The equation of state of the attractive Hubbard model on the two-leg ladder

Spin-½ electrons move on an infinite one-dimensional lattice with sites A and B in each cell. Each cell's bonds, with the far end's cell offset in brackets, are of two types:
  α (legs): A–A(1), B–B(1), with t = 1
  β (rungs): A–B, with t = 0.7
Each site has three bonds.

  H = −Σ_bonds t T_ij + Σ_sites U d_i,

with T_ij = Σ_σ (c†_iσ c_jσ + h.c.), n_i = n_i↑ + n_i↓ and d_i = n_i↑ n_i↓. Here U = −3. Let e(n) be the ground-state energy per site at n electrons per site. What do bounds on it prove about the chemical potential, the charge gap at n = 1/2 and phase separation?

Bounds are rounded outwards (lower ones down, upper ones up), and the lines' intercepts down. Percentages come from the printed numbers.

Lower bounds come from Anderson's argument. In a symmetry-averaged state equivalent terms have equal means, so one cell of H − μ Σ n_i has the same mean as any cluster operator h with the same total coefficient for each type of term. That mean is at least the lowest level of h over all particle numbers. All sites are equivalent. The coefficients are optimized on the sites A0 A1 B1 A2, and then on A0 B0 A1 B1 A2 B2 A3 B3, there with T_ij and S_i·S_j allowed on further pairs (S_i the spin at i), in 4 s a point. Sites are named by position, so B1 is site B of cell 1. Upper bounds are from matrix-product states of bond dimension up to 56. The gap between the two is given relative to the energy that the upper bound gains over uncorrelated sites, filled at random so as to minimize just the on-site terms.

At n = 1/2, with sites numbered from 1 as listed, the coefficients on four sites, at μ = −2.89, round to
  h = −2(T_12 + T_24)/2 − 0.7 T_23 − 1.6(d_1 + d_4)/2 − 4.03 d_2 − 0.37 d_3 + 1.76(n_1 + n_4)/2 + 3.57 n_2 + 0.45 n_3.
With 0, 1, 2, … electrons the lowest levels are about 0.00, 0.03, −0.327, 0.10, 0.27, 0.92, 1.08, 4.15, 5.56. The proved minimum gives e ≥ [−0.3270 − 2.89]/2 ≥ −1.609.

The table's other lower bounds, including all those on 8 sites, come from separate certificates that are not shown. Unless stated otherwise, what follows uses the better lower bound in each row. Each certificate holds at every density, as a line of slope μ below e(n).
n | lower bound, 4 sites | lower bound, 8 sites | upper bound | uncorrelated sites | gap | the better bound's line
1/6 | −0.537 | −0.507 | −0.484 | −0.250 | 9.8% | −0.001 − 3.038n
1/4 | −0.805 | −0.760 | −0.714 | −0.375 | 14% | −0.042 − 2.874n
1/3 | −1.073 | −0.969 | −0.928 | −0.500 | 9.6% | −0.158 − 2.434n
1/2 | −1.609 | −1.365 | −1.306 | −0.750 | 11% | −0.201 − 2.329n
2/3 | −1.947 | −1.746 | −1.655 | −1.000 | 14% | −0.247 − 2.249n
3/4 | −2.096 | −1.931 | −1.818 | −1.125 | 16% | −0.437 − 1.993n
1 | −2.497 | −2.349 | −2.249 | −1.500 | 13% | −0.85 − 1.499n
7/6 | −2.736 | −2.579 | −2.471 | −1.750 | 15% | −1.086 − 1.28n
5/4 | −2.846 | −2.681 | −2.568 | −1.875 | 16% | −1.359 − 1.058n
Exactly, e(0) = 0 and e(2) = −3.

Since e is convex, its slopes on either side of n lie between those of any chords to a lower and a higher density. The best chords give:
  n = 1/6: μ ≥ (−0.507 − 0)/(1/6) ≥ −3.05 and μ ≤ (−0.928 + 0.507)/(1/6) ≤ −2.52
  n = 1/4: μ ≥ (−0.760 − 0)/0.25 ≥ −3.04 and μ ≤ (−1.306 + 0.760)/0.25 ≤ −2.18
  n = 1/3: μ ≥ (−0.969 − 0)/(1/3) ≥ −2.91 and μ ≤ (−1.655 + 0.969)/(1/3) ≤ −2.05
  n = 1/2: μ ≥ (−1.365 + 0.714)/0.25 ≥ −2.61 and μ ≤ (−1.818 + 1.365)/0.25 ≤ −1.81
  n = 2/3: μ ≥ (−1.746 + 0.928)/(1/3) ≥ −2.46 and μ ≤ (−2.249 + 1.746)/(1/3) ≤ −1.50
  n = 3/4: μ ≥ (−1.931 + 0.928)/(5/12) ≥ −2.41 and μ ≤ (−2.471 + 1.931)/(5/12) ≤ −1.29
  n = 1: μ ≥ (−2.349 + 1.655)/(1/3) ≥ −2.09 and μ ≤ (−2.568 + 2.349)/0.25 ≤ −0.87
  n = 7/6: μ ≥ (−2.579 + 1.818)/(5/12) ≥ −1.83 and μ ≤ (−3 + 2.579)/(5/6) ≤ −0.50
  n = 5/4: μ ≥ (−2.681 + 1.818)/0.5 ≥ −1.73 and μ ≤ (−3 + 2.681)/0.75 ≤ −0.42
The charge gap at n = 1/2, the jump of the slope, is at most −1.81 + 2.61 = 0.8. Chords cannot show that it is positive.

If two densities coexist, e is linear between them. That rules out these pairs, and any that enclose them:
  0 and 1/2: mixed with weights 1/2 and 1/2, they have energy at least −0.683, but e(1/4) ≤ −0.714;
  1/6 and 2/3: mixed with weights 2/3 and 1/3, they have energy at least −0.920, but e(1/3) ≤ −0.928;
  1/4 and 1: mixed with weights 2/3 and 1/3, they have energy at least −1.290, but e(1/2) ≤ −1.306;
  1/3 and 7/6: mixed with weights 1/2 and 1/2, they have energy at least −1.774, but e(3/4) ≤ −1.818;
  1/2 and 5/4: mixed with weights 2/3 and 1/3, they have energy at least −1.804, but e(3/4) ≤ −1.818;
  1 and 2: mixed with weights 3/4 and 1/4, they have energy at least −2.512, but e(5/4) ≤ −2.568.

At a given μ the density minimizes e − μn. A line a + sn and a trial value Φ of e − μn then require a + (s − μ)n ≤ Φ.
  At μ = −2.6 the state with n = 1/4 reaches −0.064, so n ≥ (−0.064 + 0.001)/(−3.038 + 2.6) ≥ 0.14 and n ≤ (−0.064 + 0.201)/(−2.329 + 2.6) ≤ 0.51.
  At μ = −2.2 the state with n = 1/2 reaches −0.206, so n ≥ (−0.206 + 0.001)/(−3.038 + 2.2) ≥ 0.24 and n ≤ (−0.206 + 0.850)/(−1.499 + 2.2) ≤ 0.92.
  At μ = −1.8 the state with n = 3/4 reaches −0.468, so n ≥ (−0.468 + 0.201)/(−2.329 + 1.8) ≥ 0.50 and n ≤ (−0.468 + 1.086)/(−1.28 + 1.8) ≤ 1.19.
  At μ = −1.5 the state with n = 1 reaches −0.749, so n ≥ (−0.749 + 0.247)/(−2.249 + 1.5) ≥ 0.67 and n ≤ (−0.749 + 1.359)/(−1.058 + 1.5) ≤ 1.39.